From D towards DQG, one inequality at a time: NS⁺ at 2.1 Å, (6e, 6o)

The bond is stretched from 1.43 to 2.1 Å. H is the Coulomb Hamiltonian of 6 electrons in the 6 natural orbitals of a ¹A₁ CASSCF/def2-SVP solution, with 8 inner orbitals (6 a₁, 1 b₁, 1 b₂) kept full. This finite model is defined by its integrals in double precision, and its lower bounds say nothing about the continuum.

Orbitals (C2v labels; main atomic weights):
1 (a₁): σ; S 3p 51%, N 2p 46%
2 (b₁), 3 (b₂): π; S 3p 55%, N 2p 45%
4 (b₁), 5 (b₂): π*; N 2p 55%, S 3p 45%
6 (a₁): σ*; N 2p 53%, S 3p 42%

The determinant Φ with occupations |222000⟩ lies at −451.0633 hartree. E is H's lowest singlet eigenvalue, in millihartree (mEh) from there, and −E will be called the correlation energy. Starting from the D lower bound, how much does each short violated inequality of type Q or G buy?

Energy bounds are rounded outwards (lower ones down, upper ones up). The gaps and percentages that follow come from the printed numbers.

⟨H⟩ is linear in the one- and two-electron density matrices (the moments), so its minimum under conditions that every state obeys is a lower bound, here certified in interval arithmetic. The minimizing moments are called the optimum. With annihilators a, occupations n = a†a and their total N, ⟨B†B⟩ ≥ 0 for any linear combination B of monomials aa (D), a†a† (Q) or a†a (G). The moments are spin-invariant, and obey the sum rules ⟨X(N − 6)⟩ = ⟨XS_z⟩ = 0 for X = 1 or a†a.

Full CI (55 ¹A₁ functions) gives a state Ψ with the leading weights |222000⟩ 0.481, |202200⟩ 0.113, |220020⟩ 0.113, |211110⟩ 0.113, |200220⟩ 0.039, |112101⟩ 0.029 and occupations 1.805, 1.471, 1.471, 0.529, 0.529, 0.195. With such a weight, Φ may lie well above the Hartree–Fock determinant, which would make relative gaps look smaller. Ψ proves E ≤ −340.50 and is numerically exact, so a lower bound's gap to that is its own slack. D gives E ≥ −1957.9, a gap of 475% of the correlation energy, and DQG gives E ≥ −359.21 (5.5%, in 0.1 s). Each step below finds a few monomials that expose a violation in the last optimum, imposes the condition on all their combinations (a small block of its matrix), and minimizes again. Progress is given as a share of the way from D to DQG. Moments are uncertified, and those of the D optimum include the occupations 1.672, 0.860, 0.866, 0.635, 0.639, 1.328.

Step 1. The optimum violates G on orbitals 1 [σ], 3 [π] and 6 [σ*]. Take B₁ = a†₆↑a₃↓ and B₂ = a†₁↑a₃↓.
rounded mean of | Ψ | D
B₁†B₁ = n₃↓(1−n₆↑) = n₃↓ − n₃↓n₆↑ | 0.676 | −0.182
B₂†B₂ = (1−n₁↑)n₃↓ = n₃↓ − n₁↑n₃↓ | 0.050 | −0.251
B₁†B₂ = −n₃↓a†₁↑a₆↑ | 0.007 | 0.638
The last column's −0.251 for B₂ is already impossible, and the cross term makes it worse. For B = B₁ − B₂, ⟨B†B⟩ = −0.182 − 0.251 − 2×0.638 = −1.709, against 0.712 in Ψ. Then E ≥ −1957.9, with no visible gain.

Step 2. The optimum violates G on orbitals 1 [σ], 2 [π] and 6 [σ*]. Take B₁ = a†₆↑a₂↓ and B₂ = a†₁↑a₂↓.
rounded mean of | Ψ | after step 1
B₁†B₁ = n₂↓(1−n₆↑) = n₂↓ − n₂↓n₆↑ | 0.676 | −0.363
B₂†B₂ = (1−n₁↑)n₂↓ = n₂↓ − n₁↑n₂↓ | 0.050 | −0.500
B₁†B₂ = −n₂↓a†₁↑a₆↑ | 0.007 | 1.272
The last column's −0.500 for B₂ is already impossible, and the cross term makes it worse. For B = B₁ − B₂, ⟨B†B⟩ = −0.363 − 0.500 − 2×1.272 = −3.407, against 0.712 in Ψ. Then E ≥ −1956.7, up by 1.2, and 0.1% of the way.

Step 3. The optimum violates G on orbitals 2, 3 [π] and 4, 5 [π*]. Take B₁ = a†₃↑a₂↑ and B₂ = a†₅↓a₄↓.
rounded mean of | Ψ | after step 2
B₁†B₁ = n₂↑(1−n₃↑) = n₂↑ − n₂↑n₃↑ | 0.201 | −0.192
B₂†B₂ = n₄↓(1−n₅↓) = n₄↓ − n₄↓n₅↓ | 0.201 | −0.216
B₁†B₂ = a†₂↑a₃↑a†₅↓a₄↓ = a†₂↑a†₅↓a₄↓a₃↑ | −0.149 | −0.636
The last column's −0.216 for B₂ is already impossible, and the cross term makes it worse. For B = B₁ + B₂, ⟨B†B⟩ = −0.192 − 0.216 − 2×0.636 = −1.680, against 0.104 in Ψ. Then E ≥ −1954.2, up by 2.5, and 0.2% of the way.

Step 4. The optimum violates G on orbitals 2, 3 [π] and 4, 5 [π*]. Take B₁ = a†₂↑a₃↓ and B₂ = a†₄↑a₅↓.
rounded mean of | Ψ | after step 3
B₁†B₁ = (1−n₂↑)n₃↓ = n₃↓ − n₂↑n₃↓ | 0.148 | 0.338
B₂†B₂ = (1−n₄↑)n₅↓ = n₅↓ − n₄↑n₅↓ | 0.148 | 0.298
B₁†B₂ = a†₃↓a₂↑a†₄↑a₅↓ = a†₃↓a†₄↑a₅↓a₂↑ | 0.044 | 0.769
In the last column the cross term's size exceeds the Cauchy–Schwarz limit √(0.338×0.298) = 0.317. For B = B₁ − B₂, ⟨B†B⟩ = 0.338 + 0.298 − 2×0.769 = −0.902, against 0.208 in Ψ. Then E ≥ −1953.4, up by 0.8, and 0.3% of the way.

Step 5. The optimum violates Q on orbitals 2 [π] and 4 [π*]. For B = a†₂↑a†₄↑, B†B = (1−n₂↑)(1−n₄↑) = 1 − n₂↑ − n₄↑ + n₂↑n₄↑ has the mean 0.050 in Ψ, but −0.404 in that optimum. Then E ≥ −1953.1, up by 0.3, and 0.3% of the way.

Step 6. The optimum violates G on orbitals 2, 3 [π]. Take B₁ = a†₃↓a₂↓ and B₂ = a†₂↑a₃↑.
rounded mean of | Ψ | after step 5
B₁†B₁ = n₂↓(1−n₃↓) = n₂↓ − n₂↓n₃↓ | 0.201 | 0.175
B₂†B₂ = (1−n₂↑)n₃↑ = n₃↑ − n₂↑n₃↑ | 0.201 | 0.074
B₁†B₂ = a†₂↓a₃↓a†₂↑a₃↑ = a†₂↑a†₂↓a₃↓a₃↑ | 0.014 | −0.583
In the last column the cross term's size exceeds the Cauchy–Schwarz limit √(0.175×0.074) = 0.114. For B = B₁ + B₂, ⟨B†B⟩ = 0.175 + 0.074 − 2×0.583 = −0.917, against 0.430 in Ψ. Then E ≥ −1952.6, up by 0.5, and 0.3% of the way.

Step 7. The optimum violates G on orbitals 2, 3 [π] and 4, 5 [π*]. Take B₁ = a†₃↓a₅↓ and B₂ = a†₂↑a₄↑.
rounded mean of | Ψ | after step 6
B₁†B₁ = (1−n₃↓)n₅↓ = n₅↓ − n₃↓n₅↓ | 0.214 | 0.154
B₂†B₂ = (1−n₂↑)n₄↑ = n₄↑ − n₂↑n₄↑ | 0.214 | 0.153
B₁†B₂ = a†₅↓a₃↓a†₂↑a₄↑ = −a†₂↑a†₅↓a₄↑a₃↓ | −0.044 | −0.435
In the last column the cross term's size exceeds the Cauchy–Schwarz limit √(0.154×0.153) = 0.153. For B = B₁ + B₂, ⟨B†B⟩ = 0.154 + 0.153 − 2×0.435 = −0.563, against 0.340 in Ψ. Then E ≥ −1952.5, up by 0.1, and 0.3% of the way.

Step 8. The optimum violates G on orbitals 2, 3 [π] and 4, 5 [π*]. Take B₁ = a†₅↑a₃↑, B₂ = a†₃↓a₅↓ and B₃ = a†₂↑a₄↑.
rounded mean of | Ψ | after step 7
B₁†B₁ = n₃↑(1−n₅↑) = n₃↑ − n₃↑n₅↑ | 0.686 | 0.575
B₂†B₂ = (1−n₃↓)n₅↓ = n₅↓ − n₃↓n₅↓ | 0.214 | 0.457
B₃†B₃ = (1−n₂↑)n₄↑ = n₄↑ − n₂↑n₄↑ | 0.214 | 0.381
B₁†B₂ = a†₃↑a₅↑a†₃↓a₅↓ = a†₃↑a†₃↓a₅↓a₅↑ | −0.341 | −0.554
B₁†B₃ = a†₃↑a₅↑a†₂↑a₄↑ = a†₂↑a†₃↑a₅↑a₄↑ | 0.058 | −0.370
B₂†B₃ = a†₅↓a₃↓a†₂↑a₄↑ = −a†₂↑a†₅↓a₄↑a₃↓ | −0.044 | −0.417
For B = B₁ + B₂ + B₃, the last column gives ⟨B†B⟩ = 0.575 + 0.457 + 0.381 − 2×0.554 − 2×0.370 − 2×0.417 = −1.269, against 0.460 in Ψ. Then E ≥ −1942.0, up by 10.5, and 1.0% of the way.

Step 9. The optimum violates G on orbitals 2 [π] and 5 [π*]. Take B₁ = a†₅↓a₂↓ and B₂ = a†₂↑a₅↑.
rounded mean of | Ψ | after step 8
B₁†B₁ = n₂↓(1−n₅↓) = n₂↓ − n₂↓n₅↓ | 0.574 | −0.120
B₂†B₂ = (1−n₂↑)n₅↑ = n₅↑ − n₂↑n₅↑ | 0.103 | −0.124
B₁†B₂ = a†₂↓a₅↓a†₂↑a₅↑ = a†₂↑a†₂↓a₅↓a₅↑ | −0.018 | 0.382
The last column's −0.124 for B₂ is already impossible, and the cross term makes it worse. For B = B₁ − B₂, ⟨B†B⟩ = −0.120 − 0.124 − 2×0.382 = −1.008, against 0.713 in Ψ. Then E ≥ −1940.9, up by 1.1, and 1.1% of the way.

Step 10. The optimum violates G on orbitals 1 [σ], 3 [π], 5 [π*] and 6 [σ*]. Take B₁ = a†₅↓a₆↓ and B₂ = a†₃↑a₁↑.
rounded mean of | Ψ | after step 9
B₁†B₁ = (1−n₅↓)n₆↓ = n₆↓ − n₅↓n₆↓ | 0.070 | 0.010
B₂†B₂ = n₁↑(1−n₃↑) = n₁↑ − n₁↑n₃↑ | 0.236 | −0.044
B₁†B₂ = a†₆↓a₅↓a†₃↑a₁↑ = a†₃↑a†₆↓a₅↓a₁↑ | −0.076 | −0.377
The last column's −0.044 for B₂ is already impossible, and the cross term makes it worse. For B = B₁ + B₂, ⟨B†B⟩ = 0.010 − 0.044 − 2×0.377 = −0.788, against 0.154 in Ψ. Then E ≥ −1936.1, up by 4.8, and 1.4% of the way.

Some later steps, taken in the same way:
step | type | the block's lowest eigenvalue | E ≥ | of the way | gap over −E
15 | G | −0.22 | −1920.3 | 2.4% | 464%
20 | Q | −0.16 | −1877.9 | 5.0% | 452%
30 | G | −0.14 | −1708.4 | 16% | 402%
40 | G | −0.16 | −1645.8 | 20% | 383%

At step 10, withdrawing the block of step 1, 2, 3, 4, 5, 6, 7, 8, 9 or 10 would cost 18.0, 18.5, under 0.1, 15.0, 1.6, under 0.1, under 0.1, 16.3, 0.6 or 4.8 mEh. After step 40, the whole matrices still have an eigenvalue of −0.27 in Q and −1.9 in G.